Stability against breakup of charges (+1, −2, +3, −1, −1) of masses (3, 3, 1, 1, 1) in a plane

Five point charges move in a continuous plane, with H = Σ pᵢ²/2mᵢ + Σᵢ<ⱼ qᵢqⱼ/rᵢⱼ and ħ = 1. Particles 1 to 5 have charges +1, −2, +3, −1, −1 and masses 3, 3, 1, 1, 1. E is the bottom of the spectrum, at zero total momentum, with identical particles symmetric in space. Labels such as 12 name groups of particles. Is there a bound state, and by how much?

All bounds are rounded outwards (lower ones down, upper ones up), with T and the required −V rounded up. Percentages come from the printed numbers and, except the first trial function's, are rounded down.

By the HVZ theorem the continuum starts at the lowest breakup into two fragments. A trial energy proves binding only against lower bounds on those. A fragment with no attraction counts as 0, and a pair with attraction −g/r and ν = 1/mᵢ + 1/mⱼ has −2g²/ν. Triples are bounded below by a verified local energy (Barta) or by their pairs, and quadruples by a splitting into triples. Upper bounds come from Gaussians or from their own breakups. Rounded outwards:
12: g = 2, ν = 2/3, energy −12
14, 15: g = 1, ν = 4/3, energy −1.5
23: g = 6, ν = 4/3, energy −54
34, 35: g = 3, ν = 2, energy −9
123: [−54.092, −54.000], not shown to be below its pair 23
124, 125: [−12.024, −12.000], not shown to be below its pair 12
134, 135: [−9.014, −9.000], not shown to be below its pair 34
145: [−1.688, −1.670], at least 11% below its pair 14
234, 235: [−56.173, −55.785], at least 3.3% below its pair 23
345: [−15.179, −15.137], at least 68% below its pair 34
1234, 1235: [−57.443, −55.969]
1245: [−12.022, −12.000]
1345: [−15.279, −15.137]
2345: [−56.785, −56.025]

The breakups, up to symmetry, are:
fragments | their charges | energy
234 + 15 | 0, 0 | [−57.673, −57.285]
2345 + 1 | −1, +1 | [−56.785, −56.025]
1234 + 5 | +1, −1 | [−57.443, −55.969]
145 + 23 | −1, +1 | [−55.688, −55.670]
123 + 45 | +2, −2 | [−54.092, −54.000]
345 + 12 | +1, −1 | [−27.179, −27.137]
124 + 35 | −2, +2 | [−21.024, −21.000]
1345 + 2 | +2, −2 | [−15.279, −15.137]
1245 + 3 | −3, +3 | [−12.022, −12.000]
134 + 25 | +3, −3 | [−9.014, −9.000]
245 + 13 | −4, +4 | 0
The threshold is in [−57.673, −57.285].

A first trial function is exp(−Σ aᵢⱼrᵢⱼ²), with a₁₂ = 0.16, a₁₄ = a₁₅ = 0.49, a₂₃ = 32, a₃₄ = a₃₅ = 0.14 and the rest zero. Its kinetic energy is Σaν ≈ (0.16 × 2/3 + 2 × 0.49 × 4/3 + 32 × 4/3 + 2 × 0.14 × 2) ≈ 44.6. Each ⟨1/r⟩ is √(2π/Ω), where Ω is the pair's resistance in a network of conductances aᵢⱼ: Ω₁₂ = 2.657, Ω₁₃ = 2.653, Ω₁₄ = Ω₁₅ = 1.718, Ω₂₃ = 0.03116, Ω₂₄ = Ω₂₅ = 3.203, Ω₃₄ = Ω₃₅ = 3.192, Ω₄₅ = 3.175. The potential energy is −2 × 1.538 + 3 × 1.539 − 2 × 1.912 − 6 × 14.20 + 4 × 1.401 − 6 × 1.403 + 1.407 ≈ −88.9. The total, about −44.3, is 23% short of −57.673.

Sums of such Gaussians, symmetrized and with every aᵢⱼ locally optimized as a random search adds terms, under a growing cap on their widths, give in ball arithmetic the upper bounds U. Margins are relative, and rounded down.
Gaussians | U | margin below −57.673 | below −57.285 (no proof) | seconds
1 | −44.8 | −22.4% | −21.8% | 0.04
4 | −56.2 | −2.56% | −1.90% | 0.2
12 | −57.2 | −0.821% | −0.149% | 0.8
35 | −57.725 | 0.0901% | 0.768% | 2.1
100 | −57.831 | 0.273% | 0.953% | 6.7
300 | −57.850 | 0.306% | 0.986% | 31

U first passes −57.673 with 35 Gaussians. The system is bound, by at least 0.177. A separate splitting of H into triples gives E ≥ −61.86, so the binding energy is at most 4.58.

In the last trial state (⟨1/r⟩ is rounded so as to raise the energy, and ⟨r⟩ is uncertified):
pairs | qᵢqⱼ | ⟨1/r⟩ | ⟨r⟩ | ⟨r⟩ of the pair alone
12 | −2 | 2.1244 | 0.804 | 0.167
13 | +3 | 1.9244 | 0.810 | –
14, 15 | −1 | 2.6219 | 0.750 | 0.667
23 | −6 | 17.815 | 0.113 | 0.111
24, 25 | +2 | 2.6756 | 0.704 | –
34, 35 | −3 | 2.9040 | 0.705 | 0.333
45 | +1 | 1.6337 | 0.975 | –
Its potential energy is thus V ≤ −115.69, and its kinetic energy is found to be T ≤ 1.7369/m₁ + 40.673/m₂ + 40.480/m₃ + 1.6174/m₄ + 1.6174/m₅. For other masses the same state, best dilated, gives E ≤ −V²/(4T). That proves binding if it's below each breakup whose fragments don't have opposite charges, since a 1/r tail binds any that do. For a fragment of three or more, lighter particles keep the lower bound, and ones f times as heavy at worst multiply it by f. For example:
change | T | E ≤ | those breakups ≥ | verdict
m₁ × 0.8 | 57.997 | −57.69 | −57.59 (14 + 235) | bound
m₁ × 1.25 | 57.736 | −57.95 | −57.76 (14 + 235) | bound
m₂ × 0.8 | 61.241 | −54.63 | −57.68 (14 + 235) | undecided
m₂ × 1.25 | 55.140 | −60.68 | −71.72 (14 + 235) | undecided
m₃ × 0.8 | 67.972 | −49.22 | −57.68 (14 + 235) | undecided
m₃ × 1.25 | 49.756 | −67.24 | −71.72 (14 + 235) | undecided
m₄ × 0.8 | 58.256 | −57.43 | −57.68 (15 + 234) | undecided
m₄ × 1.25 | 57.528 | −58.16 | −71.72 (15 + 234) | undecided
m₄ and m₅ × 0.8 | 58.661 | −57.04 | −57.44 (14 + 235) | undecided
m₄ and m₅ × 1.25 | 57.205 | −58.49 | −71.99 (14 + 235) | undecided
At the original masses it's enough that −V ≥ 115.53 > √(4 × 57.852 × 57.673). The repulsions add up to at most 18.11 and can only raise thresholds, so they could all be 0.88% stronger.